Two electrons in a lattice of four wells, in one dimension

Two electrons (ħ = m = 1) move in the continuum between hard walls at x = ±8, in the potential v(x) = 0.5 cos(πx/2). They have the softened Coulomb repulsion w(r) = 1/√(r² + 0.0625). E is the lowest singlet, and E′ the lowest triplet.

Bounds, including those on w, one-electron levels and Onsager's cost, are rounded outwards (lower ones down, upper ones up). Gaps come from the printed numbers.

The lowest one-electron levels are:
orbital | free wavenumber | energy to first order in v | certified at least
1 | (1/16)π | 0.019 + 0 | −0.081
2 | (1/8)π | 0.077 + 0 | −0.042
3 | (3/16)π | 0.173 + 0 | 0.008
4 | (1/4)π | 0.308 − 0.250 | 0.035
Dropping w gives E ≥ −2 × 0.081 = −0.162, and w ≥ w(16) ≥ 0.062 raises that to −0.100.

Onsager: w is positive definite, so the two electrons with countercharges 0.1 and 0.1 at −5.25 and 5.25 have energy ≥ 0, self-terms included. In place of their repulsion, v gains 0.1w(|x + 5.25|) + 0.1w(|x − 5.25|), at a cost of ½(2 + 0.1² + 0.1²)w(0) + 0.01w(10.5) ≤ 4.041. The new levels give E ≥ −2 × 0.026 − 4.041 = −4.093, worse than dropping w.

A preliminary trial state gives E ≤ 0.03. Bazley's inequality w ≥ P[P(w + c)⁻¹P]⁻¹P − c holds for any projection P and shift c > 0. If P keeps the orbital products with energy under the cutoff 0.03 + c, all others stay at or above 0.03, and a finite matrix gives the bound. For the orbitals (1,1) alone, ⟨w⟩ ≈ 0.735 would become 1/3.045 − 0.02 ≈ 0.308 at c = 0.02. The cutoff 0.05 keeps nine singlets and gives 0.022. The final trial state's main configurations in the first eight orbitals have these uncertified weights.
orbitals | energy | in that matrix's lowest state | in the final trial state
(2,2) | −2 × 0.042 = −0.084 | 0.3795 | 0.3783
(1,3) | −0.081 + 0.008 = −0.073 | 0.3051 | 0.3075
(1,1) | −2 × 0.081 = −0.162 | 0.2568 | 0.2518
(2,4) | −0.042 + 0.035 = −0.007 | 0.0436 | 0.0463
(3,3) | 2 × 0.008 = 0.016 | 0.0150 | 0.0159
all others | – | under 0.0005 | 0.0002

Rayleigh–Ritz gives upper bounds, and gaps are relative to w's effect, 0.185.
c | cutoff | states | lower | upper | gap | time
0.02 | 0.05 | 9 | 0.02273 | 0.02364 | 0.49% | 20 ms
1 | 1.03 | 22 | 0.023374 | 0.023428 | 0.029% | 20 ms
3 | 3.03 | 60 | 0.0233824 | 0.0233860 | 0.0019% | 20 ms
At the fixed cutoff 1.03, c = 0.05 gives 0.023271, c = 0.5 gives 0.023350, c = 1 gives 0.023374 and c = 1.1 gives only the omitted states' 1.03 − 1.1 = −0.07. Altogether 0.0233824 ≤ E ≤ 0.0233860.

The same method encloses the other state.
state | bound without w | main orbitals and weight | lower | upper | minus E
lowest triplet | −0.123 | (1,2), 67% | 0.0234309 | 0.0234339 | [0.0000449, 0.0000515]

Other repulsions give:
w | E | E′ − E
0.1/√(r² + 0.0625) | [−0.11507, −0.11506] | [0.01144, 0.01146]
0.25/√(r² + 0.0625) | [−0.08098, −0.08097] | [0.00315, 0.00318]
0.5/√(r² + 0.0625) | [−0.04079, −0.04078] | [0.00062, 0.00064]
1.5/√(r² + 0.0625) | [0.07916, 0.07917] | [0, 0.00002]